Sums of squares for a spin-½ chain with XXZ, ZXX, XYY, YYX and XX terms

Each site n ∈ ℤ has a spin ½, with Pauli matrices Xₙ, Yₙ, Zₙ, and

H = Σₙ [−XₙXₙ₊₁Zₙ₊₂ − ZₙXₙ₊₁Xₙ₊₂ − 0.5 (XₙYₙ₊₁Yₙ₊₂ + YₙYₙ₊₁Xₙ₊₂) + XₙXₙ₊₁].

Bound the ground-state energy per site, e, by writing H as a constant plus squares.

Bounds are rounded outwards (lower ones down, upper ones up). Gaps come from the printed numbers.

Term by term, e ≥ −4. Anticommuting terms do better, with a term shared among its translates where that helps: (−0.5X₁X₂Z₃ − 0.5X₂X₃Z₄ − 0.5X₃Y₄Y₅ + X₃X₄)² = 1.75, (−(1/3)Z₁X₂X₃ − (1/3)Z₂X₃X₄ − (1/3)Z₃X₄X₅)² = 1/3 and (−(1/6)Y₁Y₂X₃ − (1/6)Y₂Y₃X₄ − (1/6)Y₃Y₄X₅)² = 1/12, so e ≥ −√1.75 − √(1/3) − √(1/12) ≥ −2.189.

A square A†A has a nonnegative mean, and a Pauli string's lies in [−1, 1]. Write ≃ for equality once summed over translates.
A = 2 + X₃X₄ − X₁X₂Z₃ − X₂X₃Z₄ − X₃Y₄Y₅ has A†A = 8 + 4X₃X₄ − 4X₁X₂Z₃ − 4X₂X₃Z₄ − 4X₃Y₄Y₅ ≃ 8 + 4X₁X₂ − 8X₁X₂Z₃ − 4X₁Y₂Y₃.
B = 2 + X₂X₃ − Y₁Y₂X₃ − Z₂X₃X₄ − Z₃X₄X₅ has B†B = 8 + 4X₂X₃ − 4Y₁Y₂X₃ − 4Z₂X₃X₄ − 4Z₃X₄X₅ ≃ 8 + 4X₁X₂ − 4Y₁Y₂X₃ − 8Z₁X₂X₃.
The summand of H is then ≃ 0.125 A†A + 0.125 B†B − 2, so e ≥ −2.

Matrix-product states of bond dimension χ give e ≤ −1.593 (χ = 2), −1.622 (χ = 4) and −1.624 (χ = 8 to 32). From its unrounded means, the best has ⟨A†A⟩ = 1.5 and ⟨B†B⟩ = 1.5. With their weights these contribute 0.188 + 0.188 = 0.376, which up to rounding is its excess over −2. The best product state found has −1.516, which puts the correlation energy at about 0.108. Gaps to −1.624 below are fractions of that.

A semidefinite program finds the best squares built from all strings, of limited length, in a window of sites, with leftover terms of H bounded by their size:

most factors | most sites spanned | window | strings | e ≥ | gap | time
1 | 1 | 4 | 13 | −4 | 22× | 0.01 s
1 | 1 | 12 | 37 | −4 | 22× | 0.03 s
2 | 2 | 4 | 40 | −2.002 | 350% | 0.02 s
2 | 2 | 10 | 112 | −1.953 | 305% | 0.3 s
2 | 3 | 6 | 100 | −1.729 | 97% | 0.2 s
3 | 3 | 4 | 112 | −1.795 | 158% | 0.2 s
3 | 3 | 6 | 208 | −1.663 | 36% | 3 s
2 | 3 | 10 | 184 | −1.715 | 84% | 3 s

So −1.663 ≤ e ≤ −1.624. The lower bound comes from the row (3, 3, 6), by a separate certificate that is not printed. The row (2, 3, 6) falls from −1.729 to −1.774 when the squares may not use Xₙ anywhere, −1.753 without XₙXₙ₊₂, −1.749 without ZₙXₙ₊₁, −1.749 without XₙZₙ₊₁, −1.747 without XₙXₙ₊₁, −1.743 without Yₙ, −1.742 without XₙYₙ₊₁ and −1.742 without YₙXₙ₊₁. Other strings, which it uses no more than these, were not tested.

uncertified mean | best row's optimum | trial state
XₙXₙ₊₁Zₙ₊₂ | 0.439 | 0.420
ZₙXₙ₊₁Xₙ₊₂ | 0.439 | 0.420
XₙYₙ₊₁Yₙ₊₂ | 0.142 | 0.082
YₙYₙ₊₁Xₙ₊₂ | 0.142 | 0.082
XₙXₙ₊₁ | −0.643 | −0.702